Bottom of the lowest band, from local energies, in a simple cubic lattice with space group P2₁3

A particle in the infinite continuum has H = −∇² + V, where

V = 0.3 C₁ + 0.5 C₂
C₁ = sin(2x + z) + sin(2x − z) + cyclic
C₂ = cos 2x sin y cos z + cyclic

Lengths are in units of a/2π and energies of (2πħ/a)²/2m, for a cube of side a. Reciprocal vectors G = (h, j, l) have integer entries, and |G|² = h² + j² + l². Bound the least energy E₀, which is measured from V's mean. “+ cyclic” adds the two images, under x → y → z → x, of all the terms before it in its sum.

Bounds are rounded outwards (lower ones down, upper ones up). Percentages come from the printed numbers.

Term by term V ≥ −(0.3×6 + 0.5×3) = −3.3, and subdividing the cell proves V ≥ v = −1.68. To improve on E₀ ≥ −1.68, write H = (∇ + ∇S)†·(∇ + ∇S) + ε, with S real and periodic. Here ε = V + ∇²S − |∇S|² is the local energy of exp(−S). The first term is nonnegative and annihilates exp(−S), so min ε ≤ E₀ ≤ max ε (Barta).

Build S from C₁ and C₂. Each symmetrized wave C below has −∇²C = tC, so its coefficient in ∇Cᵢ·∇Cⱼ is that in CᵢCⱼ times (tᵢ + tⱼ − t)/2.

wave | t | size at most
C₁ | 5 | 6
C₂ | 6 | 3
C₃ = cos x cos y cos z | 3 | 1
C₄ = cos 2x + cos 2y + cos 2z | 4 | 3
C₅ = sin 2x cos y sin z + cyclic | 6 | 3
C₆ = cos(2x + 2y) + cos(2x − 2y) + cyclic | 8 | 6
C₇ = cos 2x sin 2y sin z + cyclic | 9 | 3
C₈ = sin 3x sin 2y cos z + cyclic | 14 | 3
C₉ = cos 3x sin y sin 2z + cyclic | 14 | 3
C₁₀ = cos 4x + cos 4y + cos 4z | 16 | 3
C₁₁ = cos(4x + y) − cos(4x − y) + cyclic | 17 | 6
C₁₂ = sin 3x cos 2y sin 2z + cyclic | 17 | 3
C₁₃ = cos 3x cos 3y cos z + cyclic | 19 | 3
C₁₄ = cos(4x + 2y) + cos(4x − 2y) + cyclic | 20 | 6
C₁₅ = cos(4x + 2z) + cos(4x − 2z) + cyclic | 20 | 6
C₁₆ = sin 4x sin y cos 2z + cyclic | 21 | 3
C₁₇ = cos 3x sin 3y sin 2z + cyclic | 22 | 3
C₁₈ = cos 4x cos 2y cos 2z + cyclic | 24 | 3

C₁² = 3 + C₄ + 4 C₅ + 4 C₈ − C₁₀ − (1/2) C₁₅, so |∇C₁|² = 15 + 3 C₄ + 8 C₅ − 8 C₈ + 3 C₁₀ + (5/2) C₁₅
C₁C₂ = (3/2) C₃ + (1/2) C₇ − (1/4) C₁₁ + (1/2) C₁₂ − (1/2) C₁₃ + (1/2) C₁₆, so ∇C₁·∇C₂ = 6 C₃ + (1/2) C₇ + (3/4) C₁₁ − (3/2) C₁₂ + 2 C₁₃ − (5/2) C₁₆
C₂² = 3/8 − (1/4) C₅ − (1/16) C₆ + (1/4) C₈ − (1/4) C₉ + (1/8) C₁₀ − (1/16) C₁₄ + (1/16) C₁₅ + (1/4) C₁₇ − (1/8) C₁₈, so |∇C₂|² = 9/4 − (3/4) C₅ − (1/8) C₆ − (1/4) C₈ + (1/4) C₉ − (1/4) C₁₀ + (1/4) C₁₄ − (1/4) C₁₅ − (5/4) C₁₇ + (3/4) C₁₈

For S = s₁C₁ + s₂C₂, ε has mean −15 s₁² − 2.25 s₂², and its terms include C₁ times 0.3 − 5 s₁ and C₂ times 0.5 − 6 s₂.

The coefficients 0.06 and 1/12 would make ∇²S cancel V. Tuned for a term-by-term estimate, S = 0.06 C₁ + 0.083 C₂ gives
ε = −0.06950025 + 0.002 C₂ − 0.05976 C₃ − 0.0108 C₄ − 0.02363325 C₅ + 0.000861125 C₆ − 0.00498 C₇ + 0.03052225 C₈ − 0.00172225 C₉ − 0.00907775 C₁₀ − 0.00747 C₁₁ + 0.01494 C₁₂ − 0.01992 C₁₃ − 0.00172225 C₁₄ − 0.00727775 C₁₅ + 0.0249 C₁₆ + 0.00861125 C₁₇ − 0.00516675 C₁₈.
The waves add up to at most 0.63257 in size, so E₀ ≥ −0.7021.

Tuned for the true minimum, S = 0.052 C₁ + 0.089 C₂ gives
ε = −0.05838225 + 0.04 C₁ − 0.034 C₂ − 0.055536 C₃ − 0.008112 C₄ − 0.01569125 C₅ + 0.000990125 C₆ − 0.004628 C₇ + 0.02361225 C₈ − 0.00198025 C₉ − 0.00613175 C₁₀ − 0.006942 C₁₁ + 0.013884 C₁₂ − 0.018512 C₁₃ − 0.00198025 C₁₄ − 0.00477975 C₁₅ + 0.02314 C₁₆ + 0.00990125 C₁₇ − 0.00594075 C₁₈.
At (0, 0, 0), ε ≈ −0.2646, and subdivision proves −0.2788 ≤ ε ≤ 0.187 everywhere.

Since min ε is concave in S, it can be maximized numerically, and then proved by subdivision. The listed waves join S in order of their terms' sizes in the last ε above. The shortfall is measured from the upper end of −0.0697 ≤ E₀ ≤ −0.0696, which Ritz's method and a Schur complement give in 511 fully symmetric functions (the ground state is positive, so it has that symmetry).

waves in S | rounded coefficients of C₁, C₂ | E₀ ≥ | relative shortfall | time
C₁ and C₂ | 0.051, 0.089 | −0.2779 | 299% | 0.1 s
+ C₈, C₁₆ | 0.049, 0.087 | −0.2752 | 295% (little gain) | 1.4 s
+ C₃, C₅, C₁₃ | 0.055, 0.073 | −0.1774 | 155% | 0.7 s
+ C₄, C₁₁, C₁₂, C₁₅, C₁₇ | 0.058, 0.083 | −0.1057 | 52% | 0.8 s
+ C₆, C₇, C₉, C₁₀, C₁₄, C₁₈ | 0.060, 0.083 | −0.0813 | 17% | 0.8 s

The dual of the first row minimizes the energy over densities subject only to the uncertainty relation ⟨−∇²⟩ ≥ (25/4) ⟨C₁⟩²/⟨15 + 3 C₄ + 8 C₅ − 8 C₈ + 3 C₁₀ + (5/2) C₁₅⟩ and those for other mixtures of C₁ and C₂. These means are uncertified:

mean of | relaxed density | ground state
C₁ | −1.3 | −0.4
C₂ | −0.26 | −0.06
−∇² | 0.23 | 0.070

Second-order perturbation theory gives −0.3²×3/5 − 0.5²×(3/8)/6 ≈ −0.06963, which is inside the certified interval.